Completing the square for a quadratic-plus-quartic potential in four dimensions

(a) A particle in four dimensions has H = −∇² + V with V = r⁴/4 + r² (ħ²/2m = 1). E₀ is its lowest energy with angular momentum ℓ = 2. Bound E₀ from below by factorizing H, and from above by a trial state.
(b) As in (a), with V = 9r⁴ + r².

Bounds are rounded outwards (lower ones down, upper ones up). Gaps, and the percentages by which bounds miss, come from the rounded numbers as printed.

(a) Writing ψ = r²Yf(r), with Y a spherical harmonic, makes f a radial function in 8 dimensions, with ∇²f = f″ + 7f′/r and weight r⁷.

For real W(r), integrating ‖f′ + Wf‖² by parts gives H = A†A + U, with A = d/dr + W and U = V + div W − W², where div W = W′ + 7W/r (it is enough to treat f that vanish near r = 0). As A†A ≥ 0, E₀ ≥ inf U, and a number lies under U if the difference can be written with no negative term.

With W = ar, U = r⁴/4 + (1 − a²)r² + 8a, and inf U is largest near a = 1.52. For W = 3r/2,
  div W = 12 and W² = 9r²/4
  U = r⁴/4 − 5r²/4 + 12
  U − 167/16 = r⁴/4 − 5r²/4 + 25/16 = (1/4)(r² − 5/2)² ≥ 0
so E₀ ≥ 167/16 > 10.437.

With W = br² + ar, U = (1/4 − b²)r⁴ − 2abr³ + (1 − a²)r² + 9br + 8a, and inf U is largest near a = 1.33 and b = 0.136. For W = r²/8 + 27r/20,
  div W = 9r/8 + 54/5 and W² = r⁴/64 + 27r³/80 + 729r²/400
  U = 15r⁴/64 − 27r³/80 − 329r²/400 + 9r/8 + 54/5
  U − 1063/100 = (r − 17/10)²(15r²/64 + 265r/578 + 1/17) + 83r³/92480 + r²/6400 ≥ 0
so E₀ ≥ 1063/100 = 10.63.

Upper bound. The mean energy of any trial state is at least E₀. The state f = e^(−ar²/2) has ⟨rⁿ⁺²⟩/⟨rⁿ⟩ = (n + 8)/(2a), and kinetic energy 4a. So ⟨H⟩ = 4a + 5/a² + 4/a, which has a minimum near a = 1.60, and a = 8/5 gives E₀ ≤ 32/5 + 125/64 + 5/2 = 3473/320 < 10.854.

A more flexible state does better. Take f = (1 + r²/2)φ with φ = e^(−r²), so that f′/φ = −r³ − r. Averaging over the normalized φ², ⟨rⁿ⁺²⟩/⟨rⁿ⟩ = (n + 8)/4, so ⟨r²⟩ = 2, ⟨r⁴⟩ = 5, ⟨r⁶⟩ = 15 and ⟨r⁸⟩ = 105/2. Then
  norm = ⟨r⁴/4 + r² + 1⟩ = 5/4 + 2 + 1 = 17/4
  kinetic = ⟨r⁶ + 2r⁴ + r²⟩ = 15 + 10 + 2 = 27
  potential = ⟨r⁸/16 + r⁶/2 + 5r⁴/4 + r²⟩ = 105/32 + 15/2 + 25/4 + 2 = 609/32
and E₀ ≤ (27 + 609/32)/(17/4) = 1473/136 < 10.831.

So 10.630 ≤ E₀ ≤ 10.831, a gap of 1.9% of the height above the bottom of the well. Numerically (uncertified) E₀ ≈ 10.8282. On the same scale the lower bounds 10.437 and 10.630 miss it by 3.6% and 1.8%, and the upper bounds 10.854 and 10.831 by 0.24% and 0.026%. In the numerical state, and for the last W, ⟨A†A⟩ makes up 4% of E₀ − 1063/100 and ⟨U − 1063/100⟩ the other 96%.

(b) With W = ar, U = 9r⁴ + (1 − a²)r² + 8a, and inf U is largest near a = 4.24. For W = 4r,
  div W = 32 and W² = 16r²
  U = 9r⁴ − 15r² + 32
  U − 103/4 = 9r⁴ − 15r² + 25/4 = 9(r² − 5/6)² ≥ 0
so E₀ ≥ 103/4 = 25.75.

With W = br² + a, U = (9 − b²)r⁴ + (1 − 2ab)r² + 9br − a² + 7a/r, and inf U is largest near a = 1.50 and b = 2.97. For W = 59r²/20 + 3/2,
  div W = 531r/20 + 21/(2r) and W² = 3481r⁴/400 + 177r²/20 + 9/4
  U = 119r⁴/400 − 157r²/20 + 531r/20 − 9/4 + 21/(2r)
  r(U − 271/10) = 119r⁵/400 − 157r³/20 + 531r²/20 − 587r/20 + 21/2 = (r − 7/8)²[(r − 5/2)²(119r/400 + 3213/1600) + 25973r/25600 + 53417/51200] + (1/64)(r − 12/5)² + 107r/65536 + 1331/655360 ≥ 0
so E₀ ≥ 271/10 = 27.1.

Upper bound. The state f = e^(−ar²/2) has ⟨rⁿ⁺²⟩/⟨rⁿ⟩ = (n + 8)/(2a), and kinetic energy 4a. So ⟨H⟩ = 4a + 180/a² + 4/a, which has a minimum near a = 4.56, and a = 9/2 gives E₀ ≤ 18 + 80/9 + 8/9 = 250/9 < 27.778.

A more flexible state does better. Take f = (1 + 5r²/3)φ with φ = e^(−35r²/12), so that f′/φ = −175r³/18 − 5r/2. Averaging over the normalized φ², ⟨rⁿ⁺²⟩/⟨rⁿ⟩ = 3(n + 8)/35, so ⟨r²⟩ = 24/35, ⟨r⁴⟩ = 144/245, ⟨r⁶⟩ = 5184/8575 and ⟨r⁸⟩ = 31104/42875. Then
  norm = ⟨25r⁴/9 + 10r²/3 + 1⟩ = 80/49 + 16/7 + 1 = 241/49
  kinetic = ⟨30625r⁶/324 + 875r⁴/18 + 25r²/4⟩ = 400/7 + 200/7 + 30/7 = 90
  potential = ⟨25r⁸ + 295r⁶/9 + 37r⁴/3 + r²⟩ = 31104/1715 + 33984/1715 + 1776/245 + 24/35 = 78696/1715
and E₀ ≤ (90 + 78696/1715)/(241/49) = 233046/8435 < 27.629.

So 27.100 ≤ E₀ ≤ 27.629, a gap of 1.9% of the height above the bottom of the well. Numerically (uncertified) E₀ ≈ 27.6124. On the same scale the lower bounds 25.750 and 27.100 miss it by 6.7% and 1.9%, and the upper bounds 27.778 and 27.629 by 0.60% and 0.060%. In the numerical state, and for the last W, ⟨A†A⟩ makes up 3% of E₀ − 271/10 and ⟨U − 271/10⟩ the other 97%.